Lowest energy at 8 flux quanta per cell in a rectangular lattice with plane group pg

A spinless charge in the infinite plane has H = (−i∇ − A)² + V, with

V = C₁ − 0.6 C₂ − 0.5 C₃
C₁ = sin x sin y
C₂ = sin x cos y
C₃ = sin 2x sin y

The coordinates are the phases bᵢ·r of the cell's reciprocal basis, so ∇² = ∂x² + 2∂y², with energies in units of ħ²b₁²/2m. Reciprocal vectors G = (h, j) have integer entries, and |G|² = h² + 2j². Lengths are in units of 1/b₁. The field B = curl A is uniform, and B times the cell's area is 2π × 8. Bound the bottom E₀ of the spectrum.

Bounds are rounded outwards (lower ones down, upper ones up) unless marked ≈, and the factors exp(−X/2) and √(1 − exp(−X)) below are rounded up. Percentages come from the printed numbers.

The cell's area is 4π²/√2, so B ≈ 1.8006326, and without V the Landau levels are (2n + 1)B. Term by term V ≥ −(1×1 + 0.6×1 + 0.5×1) = −2.1, and subdividing the cell proves V ≥ v = −1.41. Hence E₀ ≥ B + v ≥ 0.390. By the diamagnetic inequality, E₀ is also at least its value with no field, which plane waves put above −0.124. To mix the two, let K = (−i∇ − A)² ≥ B and write H = 0.8K + (0.2K + V). The bracket is at least the bottom of −0.2∇² + V, which plane waves put above −0.517. So E₀ ≥ 0.8B − 0.517 ≥ 0.923, better than either.

Let P project on the lowest Landau level. It turns a wave exp(iG·r) into exp(−X/2) times a unitary, with X = |G|²/2B. These are the waves of V and V²:

wave | G² | sum of coefficients' sizes ≤ | X | exp(−X/2) ≤
C₁ | 3 | 1 | 0.8330 | 0.660
C₂ | 3 | 1 | 0.8330 | 0.660
C₃ | 6 | 1 | 1.666 | 0.435
C₄ = cos x | 1 | 1 | 0.278 | 0.871
C₅ = cos 2x | 4 | 1 | 1.111 | 0.574
C₆ = cos 2y | 8 | 1 | 2.22 | 0.330
C₇ = sin 2y | 8 | 1 | 2.22 | 0.330
C₈ = cos 3x | 9 | 1 | 2.50 | 0.287
C₉ = cos x cos 2y | 9 | 1 | 2.50 | 0.287
C₁₀ = cos x sin 2y | 9 | 1 | 2.50 | 0.287
C₁₁ = cos 2x cos 2y | 12 | 1 | 3.3322 | 0.189
C₁₂ = cos 2x sin 2y | 12 | 1 | 3.3322 | 0.189
C₁₃ = cos 4x | 16 | 1 | 4.44 | 0.109
C₁₄ = cos 3x cos 2y | 17 | 1 | 4.72 | 0.095
C₁₅ = cos 3x sin 2y | 17 | 1 | 4.72 | 0.095
C₁₆ = cos 4x cos 2y | 24 | 1 | 6.66 | 0.036

So ‖PVP‖ ≤ 1×0.66 + 0.6×0.66 + 0.5×0.435 = 1.2735. Each wave leaks out of the level with amplitude √(1 − exp(−X)), so the squared coupling to higher levels is at most (1×0.752 + 0.6×0.752 + 0.5×0.901)² ≤ 2.74. It's also at most ‖PV²P‖, and
V² = 0.4025 − 0.25 C₄ − 0.34 C₅ − 0.2225 C₆ − 0.3 C₇ + 0.25 C₈ + 0.25 C₉ + 0.15 C₁₀ + 0.16 C₁₁ + 0.3 C₁₂ − 0.0625 C₁₃ − 0.25 C₁₄ − 0.15 C₁₅ + 0.0625 C₁₆
makes that at most 0.4025 + 0.25×0.871 + 0.34×0.574 + 0.2225×0.33 + 0.3×0.33 + 0.25×0.287 + 0.25×0.287 + 0.15×0.287 + 0.16×0.189 + 0.3×0.189 + 0.0625×0.109 + 0.25×0.095 + 0.15×0.095 + 0.0625×0.036 ≤ 1.31. The two blocks of H are at least B − 1.2735 ≥ 0.5271 and 3B + v ≥ 3.9918. The 2×2 matrix with that diagonal and squared coupling 1.31 gives E₀ ≥ 0.183, which is no improvement. From above, the level's Gaussian state damps each wave by exp(−X). Centred at (2/3, 5/3)π, where C₁ ≈ −0.750, C₂ ≈ 0.433 and C₃ ≈ 0.750, it gives E₀ ≤ 1.291.

The unitaries for (1, 0) and (0, 1) commute up to exp(±2πi × 1/8), so they reduce to 8×8 clock and shift matrices, times phases exp(iθ₁) and exp(iθ₂). Now let P keep N levels. At each θ, Ritz's method gives an upper bound. Any E < (2N + 1)B + v is a lower one if no eigenvalue falls below it on subtracting [PV²P − (PVP)²]/[(2N + 1)B + v − E] (Schur). The best state's energy is stationary in θ, so a grid of half-spacing δ misses it by at most ½Σ|V(G)|(|h| + |j|)²δ² ≈ 4.58δ², an allowance that the lower bounds include.

N | (2N + 1)B + v | E₀ ≥ | E₀ ≤ | width/(B − E₀) | allowance for θ | time
1 | 3.99 | 1.122 | 1.220 | 15% | 0.0022 | 0.2 s
2 | 7.59 | 1.162 | 1.185 | 3.6% | 0.00024 | 1.0 s
4 | 14.80 | 1.16725 | 1.16817 | 0.15% | 2.7×10⁻⁵ | 2.0 s
8 | 29.20 | 1.167389 | 1.167420 | 0.0049% | 2.7×10⁻⁵ | 6.0 s

So 1.167389 ≤ E₀ ≤ 1.167420, and the lattice lowers the energy by between 0.633212 and 0.633244. The lowest level's upper bound alone finds 92% of the proved 0.633212. At other fields:

flux quanta | B | E₀ | B − E₀
0 | 0 | [−0.124, −0.123] | [0.123, 0.124]
4 | 0.9003 | [0.457, 0.459] | [0.441, 0.444]
8 | 1.8006326 | [1.167389, 1.167420] | [0.633212, 0.633244]
16 | 3.6013 | [2.723, 2.725] | [0.876, 0.879]